Rydberg blockade on an 8×5 array, at detuning Δ = 1

40 atoms sit on a square grid of spacing 1:
  1  2  3  4  5
  6  7  8  9 10
 11 12 13 14 15
 16 17 18 19 20
 21 22 23 24 25
 26 27 28 29 30
 31 32 33 34 35
 36 37 38 39 40
A radius of 1.6 blockades 123 pairs. No such pair may be doubly excited. In units of half the Rabi frequency, H = −Σ σˣᵢ − Δk on the allowed configurations, where k counts excited atoms and Δ = 1. Bound the lowest energy E₀.

Bounds, including those on Hψ/ψ, ⟨k⟩ and the cliques' levels, are rounded outwards (lower ones down, upper ones up). Widths come from the printed bounds.

Keeping the blockade only inside the cliques {1,6}, {2,3,7,8}, {4,5,9,10}, {11,12,16,17}, {13,14,18,19}, {15,20}, {21,26}, {22,23,27,28}, {24,25,29,30}, {31,32,36,37}, {33,34,38,39}, {35,40} enlarges the space, which can only lower the energy. Each clique is then a superatom whose drive grows as √size, with lowest level −(1 + √(1 + 4×4))/2 > −2.562 and −(1 + √(1 + 4×2))/2 = −2, so E₀ ≥ −8×2.562 − 4×2 = −28.496. Keeping it inside the larger parts {1…20} and {21…40}, with 1213 and 1213 states, certified diagonalization gives E₀ ≥ −11.808 − 11.808 = −23.616.

Off-diagonal elements are ≤ 0, so E₀ ≥ min Hψ/ψ for any ψ > 0 (Barta). The N(k) configurations with k excitations leave at most F(k) atoms free to be excited. Take ψ = 0.72ᵏ. Then Hψ/ψ (last column) is lowest for an excited set that leaves the most free:
k | N | such a set | F | −k/0.72 − k − 0.72F ≥
0 | 1 | {} | 40 | −28.8
1 | 40 | {1} | 36 | −28.31
2 | 657 | {1,3} | 32 | −27.82
3 | 5790 | {1,3,5} | 30 | −28.77
4 | 30,075 | {1,3,5,11} | 26 | −28.28
5 | 95,466 | {1,3,5,11,13} | 22 | −27.79
6 | 186,715 | {1,3,5,11,13,15} | 20 | −28.74
7 | 223,696 | {1,3,5,11,13,15,21} | 16 | −28.25
8 | 162,531 | {1,3,5,11,13,15,21,23} | 12 | −27.76
9 | 70,502 | {1,3,5,11,13,15,21,23,25} | 10 | −28.7
10 | 17,673 | {1,3,5,11,13,15,21,23,25,31} | 6 | −28.21
11 | 2340 | {1,3,5,11,13,15,21,23,25,31,33} | 2 | −27.72
12 | 125 | {1,3,5,11,13,15,21,23,25,31,33,35} | 0 | −28.67
So this ψ gives E₀ ≥ −28.80. From above, ψ = 0.7ᵏ weights the rows by N×0.49ᵏ ≈ 1, 19.6, 158, 681, 1734, 2697, 2584, 1517, 540, 115, 14.1, 0.915, 0.0239. The unrounded weights give ⟨k⟩ ≥ 5.409, so E₀ ≤ −(1 + 2/0.7)⟨k⟩ ≤ −20.86.

Now let ψ be any function of k. Barta gives E₀ ≥ −28.24 if every ratio r(k) = ψ(k+1)/ψ(k) has F(k)r(k) ≤ 28.24 − k − k/r(k−1). Rounding each down:
  r(0) = 28.24/40 → 0.706
  r(1) = (28.24 − 1 − 1/0.706)/36 → 0.7173
  r(2) = (28.24 − 2 − 2/0.7173)/32 → 0.7328
  r(3) = (28.24 − 3 − 3/0.7328)/30 → 0.7048
  r(4) = (28.24 − 4 − 4/0.7048)/26 → 0.714
  r(5) = (28.24 − 5 − 5/0.714)/22 → 0.738
  r(6) = (28.24 − 6 − 6/0.738)/20 → 0.7054
  r(7) = (28.24 − 7 − 7/0.7054)/16 → 0.7072
  r(8) = (28.24 − 8 − 8/0.7072)/12 → 0.7439
  r(9) = (28.24 − 9 − 9/0.7439)/10 → 0.7141
  r(10) = (28.24 − 10 − 10/0.7141)/6 → 0.706
  r(11) = (28.24 − 11 − 11/0.706)/2 → 0.8296
and finally 28.24 − 12 − 12/0.8296 ≈ 1.8 ≥ 0. This is a tridiagonal eigenproblem with squared off-diagonals (k+1)F(k) = 40, 72, 96, 120, 130, 132, 140, 128, 108, 100, 66, 24. Rayleigh's upper bound replaces F(k) by its mean (k+1)N(k+1)/N(k), giving 40, 65.7, 79.3, 83.1, 79.4, 70.4, 58.7, 46.5, 35.1, 25.1, 16.0, 7.69.

Barta's and Rayleigh's bounds, each optimized separately, with parameters counted after symmetry and widths relative to the 8.97 that driving provably gains below −12:
  ψ(k), from the two tridiagonal eigenvalues (12 parameters): [−28.24, −20.97], 81%
The larger parts do better from below, and narrow that to [−23.616, −20.97], 29%.

Elsewhere ψ(k) gives [−8.37, −7.56] at Δ = −4, [−21.55, −16.35] at Δ = 0, [−36.37, −28.28] at Δ = 2 and [−241.23, −240.38] at Δ = 20. For large Δ the ends approach −12Δ − 24/Δ and −12Δ − 7.69/Δ.